Two-electron density-matrix bounds for diphosphane (H₂PPH₂), (8e, 8o)

The model geometry is C2h, with these bond lengths in Å: P1–P2 2.25; P1–H1, P1–H2, P2–H3, P2–H4 1.43. Angle: H1–P1–P2 93°. Dihedrals: H2–P1–P2–H3 −88°, H1–P1–P2–H3 180°. H is the Coulomb Hamiltonian of 8 electrons in the 8 natural orbitals of a ¹Ag CASSCF/cc-pVDZ solution, with 13 inner orbitals (6 ag, 1 bg, 1 au, 5 bu) kept full. This finite model is defined by its integrals in double precision, and its lower bounds say nothing about the continuum.

Orbitals (C2h labels; main atomic weights):
1 (bu): mixed; P 3p 50%, H 1s 42%
2 (ag): mixed; P 3p 50%, H 1s 47%
3 (au): mixed; P 3p 51%, H 1s 47%
4 (bg): σ(P–H); H 1s 59%, P 3p 40%
5 (au): mixed; H 1s 52%, P 3p 46%
6 (bu): σ*(P–P, P–H); H 1s 54%, P 3p 29%
7 (bg): mixed; P 3p 55%, H 1s 40%
8 (ag): σ*(P–H); H 1s 45%, P 3p 38%

The determinant Φ with occupations |22220000⟩ lies at −683.7920 hartree. E is H's lowest singlet eigenvalue, in millihartree (mEh) from there, and −E will be called the correlation energy. How closely does each positivity condition bound E, and what does it forbid?

Energy bounds are rounded outwards (lower ones down, upper ones up). The gaps and percentages that follow come from the printed numbers, and are rounded down where marked ≥.

⟨H⟩ is linear in the one- and two-electron density matrices (the moments), so its minimum under conditions that every state obeys is a lower bound, here certified in interval arithmetic. The minimizing moments are called the optimum. With annihilators a, occupations n = a†a and their total N, ⟨B†B⟩ ≥ 0 for any linear combination B of monomials aa (D), a†a† (Q) or a†a (G). For aaa (T1) or a†aa (T2), the three-electron terms cancel in ⟨B†B + BB†⟩ ≥ 0. The moments are spin-invariant, and obey the sum rules ⟨X(N − 8)⟩ = ⟨XS_z⟩ = 0 for X = 1 or a†a. So the 8 electrons form 10 singlet and 18 triplet pairs, as do the 8 holes. The 316 distinct moments fill blocks of these sizes.
operators | Ag | Bg | Au | Bu
D, Q, spin 0 | 12 | 8 | 8 | 8
D, Q, spin 1 | 4 | 8 | 8 | 8
G, spin 0 | 16 | 16 | 16 | 16
G, spin 1 | 16 | 16 | 16 | 16
T1, spin 1/2 | 42 | 42 | 42 | 42
T1, spin 3/2 | 14 | 14 | 14 | 14
T2, spin 1/2 | 128 | 128 | 128 | 128
T2, spin 3/2 | 56 | 56 | 56 | 56

H couples Φ by V = 88 mEh to a function with occupations |22111010⟩ that lies Δ = 1671 above it, so those two alone reach about Δ/2 − √(V² + Δ²/4) = −4.6. Full CI (468 ¹Ag functions) gives a state Ψ with the leading weights |22220000⟩ 0.955, |22111010⟩ 0.0048, |21211100⟩ 0.0038, |11220101⟩ 0.0032, |21121001⟩ 0.0027, |22110101⟩ 0.0024 and occupations 1.982, 1.977, 1.977, 1.972, 0.027, 0.023, 0.021, 0.021. Ψ proves E ≤ −61.3326 and is numerically exact, so a lower bound's gap to that is its own slack. Among cheaper upper bounds, CISD (45 functions) gives −59.35, CISDT (149 functions) gives −59.38 and CISDTQ (319 functions) gives −61.309.

In the ladder, Pauli caps each spin orbital at one electron. An eigenvalue is the least value of a condition's mean square over B with coefficients of norm 1, and the last column has those below −10⁻⁵ of the next two conditions, at each optimum.
conditions | E ≥ | gap | gap over −E | seconds | eigenvalues
D | −2939 | 2877.6674 | 4692% | 0.08 | Q −2.6, G −11
D+Pauli | −2839 | 2777.6674 | 4529% | 0.08 | Q −1.0, G −6.0
DQ | −228.8 | 167.4674 | 273% | 0.09 | G −3.0, T1 −0.50
DG | −64.71 | 3.3774 | 5.5% | 0.1 | Q −0.015, T1 −0.014
DQG | −63.93 | 2.5974 | 4.2% | 0.2 | T1 −0.0050, T2 −0.0091
DQG+T1 | −61.550 | 0.2174 | 0.35% | 0.4 | T2 −0.0026
DQG+T2 | −61.3407 | 0.0081 | 0.013% | 2.4 | –
DQG+T1+T2 | −61.3407 | 0.0081 | 0.013% | 2.2 | –

D alone lets orbital 2 [mixed] hold 3.60 electrons, and Pauli closes 3.5% of the D gap.

The D+Pauli optimum violates Q, for example on orbital 2 [mixed]. For B = a†₂↑a†₂↓, B†B = (1−n₂↑)(1−n₂↓) = 1 − n₂↑ − n₂↓ + n₂↑n₂↓ has the mean 0.003 in Ψ, but −0.997 in that optimum. In all, Q closes 94% of the D+Pauli gap. Imposing this inequality alone gives E ≥ −2835, or 0.2% of the gain from Q.

The DQ optimum violates G, for example on orbitals 3 [mixed] and 8 [σ*(P–H)]. For B = a†₃↑a₈↑, B†B = (1−n₃↑)n₈↑ = n₈↑ − n₃↑n₈↑ has the mean 0.002 in Ψ, but −0.961 in that optimum. In all, G closes 98% of the DQ gap. Imposing this inequality alone gains next to nothing. All of G on these 2 orbitals gives E ≥ −228.6, or 0.1% of the gain from G.

The DG optimum violates Q, for example on orbitals 3 [mixed], 4 [σ(P–H)] and 5, 7 [mixed]. Take B₁ = a†₇↑a†₇↓, B₂ = a†₅↑a†₅↓, B₃ = a†₄↑a†₄↓ and B₄ = a†₃↑a†₃↓.
rounded mean of | Ψ | DG
B₁†B₁ = (1−n₇↑)(1−n₇↓) = 1 − n₇↑ − n₇↓ + n₇↑n₇↓ | 0.9818 | 0.9862
B₂†B₂ = (1−n₅↑)(1−n₅↓) = 1 − n₅↑ − n₅↓ + n₅↑n₅↓ | 0.9778 | 0.9845
B₃†B₃ = (1−n₄↑)(1−n₄↓) = 1 − n₄↑ − n₄↓ + n₄↑n₄↓ | 0.0047 | 0.0061
B₄†B₄ = (1−n₃↑)(1−n₃↓) = 1 − n₃↑ − n₃↓ + n₃↑n₃↓ | 0.0035 | 0.0054
B₁†B₂ = a₇↓a₇↑a†₅↑a†₅↓ = a†₅↑a†₅↓a₇↓a₇↑ | 0.0034 | 0.0031
B₁†B₃ = a₇↓a₇↑a†₄↑a†₄↓ = a†₄↑a†₄↓a₇↓a₇↑ | −0.0338 | −0.0523
B₁†B₄ = a₇↓a₇↑a†₃↑a†₃↓ = a†₃↑a†₃↓a₇↓a₇↑ | −0.0317 | −0.0556
B₂†B₃ = a₅↓a₅↑a†₄↑a†₄↓ = a†₄↑a†₄↓a₅↓a₅↑ | −0.0426 | −0.0547
B₂†B₄ = a₅↓a₅↑a†₃↑a†₃↓ = a†₃↑a†₃↓a₅↓a₅↑ | −0.0365 | −0.0570
B₃†B₄ = a₄↓a₄↑a†₃↑a†₃↓ = a†₃↑a†₃↓a₄↓a₄↑ | 0.0038 | −0.0002
For B = B₁ + B₂ + 6B₃ + 7B₄, the last column gives ⟨B†B⟩ = 0.9862 + 0.9845 + 36×0.0061 + 49×0.0054 + 2×0.0031 − 12×0.0523 − 14×0.0556 − 12×0.0547 − 14×0.0570 − 84×0.0002 = −0.4161, against 0.7547 in Ψ. In all, Q closes 23% of the DG gap. Imposing this 4×4 block alone gains next to nothing. All of Q on these 4 orbitals gives E ≥ −64.64, or 9.0% of the gain from Q.

The DQG optimum violates T1, for example on orbitals 1, 2 [mixed] and 8 [σ*(P–H)]. Take B₁ = a₈↑a₁↓a₁↑ and B₂ = a₈↑a₂↓a₂↑ (braces are anticommutators).
rounded mean of | Ψ | DQG
{B₁†, B₁} = n₁↑n₁↓n₈↑ + (1−n₁↑)(1−n₁↓)(1−n₈↑) = 1 − n₁↑ − n₁↓ − n₈↑ + n₁↑n₁↓ + n₁↑n₈↑ + n₁↓n₈↑ | 0.0072 | 0.0027
{B₂†, B₂} = n₂↑n₂↓n₈↑ + (1−n₂↑)(1−n₂↓)(1−n₈↑) | 0.0072 | 0.0006
{B₁†, B₂} = [n₈↑ + (1−n₈↑)]a†₁↑a†₁↓a₂↓a₂↑ = a†₁↑a†₁↓a₂↓a₂↑ | 0.0025 | 0.0034
In the last column the cross term's size exceeds the Cauchy–Schwarz limit √(0.0027×0.0006) = 0.0013. For B = B₁ − B₂, ⟨B†B + BB†⟩ = 0.0027 + 0.0006 − 2×0.0034 = −0.0035, against 0.0094 in Ψ. In all, T1 closes 92% of the DQG gap. Imposing this 2×2 block alone gains next to nothing. All of T1 on these 3 orbitals gains next to nothing.

The DQG optimum violates T2, for example on orbitals 2, 3 [mixed] and 4 [σ(P–H)]. Take B₁ = a†₄↓a₃↑a₂↑ and B₂ = a†₃↓a₄↑a₂↑.
rounded mean of | Ψ | DQG
{B₁†, B₁} = n₂↑n₃↑(1−n₄↓) + (1−n₂↑)(1−n₃↑)n₄↓ = n₄↓ + n₂↑n₃↑ − n₂↑n₄↓ − n₃↑n₄↓ | 0.0069 | 0.0054
{B₂†, B₂} = n₂↑(1−n₃↓)n₄↑ + (1−n₂↑)n₃↓(1−n₄↑) | 0.0054 | 0.0029
{B₁†, B₂} = −[n₂↑ + (1−n₂↑)]a†₃↑a†₃↓a₄↓a₄↑ = −a†₃↑a†₃↓a₄↓a₄↑ | −0.0038 | −0.0051
In the last column the cross term's size exceeds the Cauchy–Schwarz limit √(0.0054×0.0029) = 0.0040. For B = B₁ + B₂, ⟨B†B + BB†⟩ = 0.0054 + 0.0029 − 2×0.0051 = −0.0019, against 0.0047 in Ψ. In all, T2 closes 99.7% of the DQG gap. Imposing this 2×2 block alone gains next to nothing. All of T2 on these 3 orbitals gains next to nothing.

T2 closes 96% of the DQG+T1 gap. Its eigenvalue −0.0026 at that optimum belongs to B = 0.24 a†₃↓a₄↓a₄↑ − 0.21 a†₅↓a₇↓a₄↑ + 0.20 a†₆↑a₈↑a₄↑ + 0.20 a†₆↓a₈↓a₄↑ − 0.20 a†₅↑a₇↑a₄↑ + …

The optima's moments, here and above, are uncertified. In this selection, n with no arrow counts both spins, and S is an orbital's spin.
rounded mean of | Ψ | DQG+T1+T2 | DQG+T1 | DQG | DQ
n₁ | 1.982 | 1.982 | 1.982 | 1.980 | 1.000
n₂ | 1.977 | 1.977 | 1.977 | 1.976 | 1.000
n₃ | 1.977 | 1.977 | 1.976 | 1.976 | 1.000
n₄ | 1.972 | 1.972 | 1.972 | 1.973 | 1.000
n₅ | 0.027 | 0.027 | 0.027 | 0.028 | 1.000
n₆ | 0.023 | 0.023 | 0.024 | 0.023 | 1.000
n₇ | 0.021 | 0.021 | 0.021 | 0.023 | 1.000
n₈ | 0.021 | 0.021 | 0.021 | 0.021 | 1.000
a†₅↑a†₅↓a₄↓a₄↑ | −0.043 | −0.043 | −0.042 | −0.051 | 0.000
a†₅↑a†₅↓a₃↓a₃↑ | −0.037 | −0.037 | −0.036 | −0.048 | 0.000
a†₇↑a†₇↓a₄↓a₄↑ | −0.034 | −0.034 | −0.034 | −0.043 | 0.000
S₃·S₄ | −0.006 | −0.006 | −0.004 | −0.003 | 0.000
S₅·S₇ | −0.005 | −0.005 | −0.004 | −0.002 | 0.000

So −61.3407 ≤ E ≤ −61.3326. CISD provably holds at least 59.35/63.93 ≥ 92.8% of the correlation energy by DQG, and 59.35/61.3407 ≥ 96.7% by DQG+T1+T2.